An image state outside a metal in a parallel magnetic field

The image charge is 1, so v = 0.25/z. In atomic units H = −½ d²/dz² + V on the continuum z > 0, with a hard wall at 0 and V = −v + 0.0008z², for B = 0.04 and an orbit centred on the wall. Enclose E, the lowest level.

Bounds are rounded outwards (lower ones down, upper ones up), and coefficients so as to lower each tangent and raise the parabola; even an exact value may get a small safety margin. Gaps and percentages come from the printed numbers.

Since V ≥ −0.25/z, the Coulomb level with no nodes, n = 1, gives E ≥ −0.25²/(2·1²) = −1/32. V is convex in 1/z, so it lies above its tangent at z = 3.3, 0.02613 − 0.3075/z. Hence E ≥ 0.02613 − 0.3075²/(2·1²) ≥ −0.02115. V is concave in z², so it lies below the parabola −0.0749 + 0.001801z² that touches at z = 5. Its frequency is ω = √0.003602, so E ≤ −0.0749 + 1.5ω ≤ 0.0152.

The positive function ψ = z (z + 230)^(1104) exp(−5.05z) has
  Hψ/ψ = V − 12.75125 + 0.25/z + 5580/(z + 230) − 608856/(z + 230)².
Interval arithmetic shows that this exceeds −0.0122 everywhere, so by Barta's theorem E does too.
Some values, each from the unrounded v:
z | V | tangent | parabola | Hψ/ψ
0.1 | −2.50 | −3.05 | −0.0749 | −4.79e-4
0.4 | −0.625 | −0.743 | −0.0746 | −0.00201
1 | −0.249 | −0.281 | −0.0731 | −0.00474
2 | −0.122 | −0.128 | −0.0677 | −0.00831
3 | −0.0761 | −0.0764 | −0.0587 | −0.0106
4 | −0.0497 | −0.0507 | −0.0461 | −0.0117
6 | −0.0129 | −0.0251 | −0.0101 | −0.0102
10 | 0.0550 | −0.00462 | 0.105 | 0.00833
20 | 0.308 | 0.0108 | 0.646 | 0.147

Temple's E ≥ ⟨H⟩ − variance/(ρ − ⟨H⟩) needs a floor ρ under all but one level. The tangent at z = 6.4, with n = 2, gives 0.0983 − 0.6695²/(2·2²) ≥ 0.0422. That is used as ρ. The trial φ = z (1 + 0.2z)exp(−0.45z) has Hφ = z (0.02875 − 0.02025z)exp(−0.45z) + (V + 0.25/z)φ, so ⟨H⟩ ≈ 0.05682 − 0.08402 + 0.01905 = −0.00815, the first term being kinetic, with variance 1.56e-4. Subtracting 1.56e-4/0.0504 gives E ≥ −0.0113.

Lehmann's and Ritz's bounds from z (1 + (α − 0.25)z)exp(−αz), with a geometric sequence of α chosen afresh in each row. The moments (uncertified) are Ritz's, and the variance is that of the mixture with the highest Temple bound. Gaps are relative to the last ⟨v⟩.
functions | first α | ratio | ⟨z⟩ | ⟨v⟩ | variance | lower | upper | gap/⟨v⟩ | seconds, given the α
1 | 0.45 | – | 4.29 | 0.0840 | 1.6e-4 | −0.0113 | −0.0081 | 0.038 | 0.01
2 | 0.54 | 1.2 | 4.15 | 0.0848 | 3.7e-5 | −0.00957 | −0.00885 | 0.0085 | 0.02
3 | 0.63 | 1.2 | 4.09 | 0.0850 | 1.3e-5 | −0.00926 | −0.00901 | 0.0029 | 0.02
5 | 0.5 | 1.2 | 4.09 | 0.0849 | 7.1e-7 | −0.009063 | −0.009049 | 1.6e-4 | 0.03
8 | 0.4 | 1.2 | 4.09 | 0.0849 | 9.0e-8 | −0.0090523 | −0.0090505 | 2.1e-5 | 0.04
12 | 0.3 | 1.2 | 4.09 | 0.0849 | 1.1e-9 | −0.009050748 | −0.009050727 | 2.5e-7 | 0.06

So −0.009050748 ≤ E ≤ −0.009050727. Half of the variance comes from z < 11 with one function, and from z < 9.5 with 12. Relative to ⟨v⟩, the earlier lower bounds fall short of the best upper one by 26% (Coulomb), 14% (tangent) and 3.7% (Barta).

Varying B:
B | tangent | parabola | lower | upper
0.014 | −0.02978 | −0.00794 | −0.027267 | −0.027266
0.028 | −0.02585 | 0.00353 | −0.018472 | −0.018469
0.04 | −0.02115 | 0.0152 | −0.009051 | −0.009050
0.056 | −0.0138 | 0.0318 | 0.005102 | 0.005106
0.112 | 0.0184 | 0.0959 | 0.062204 | 0.062217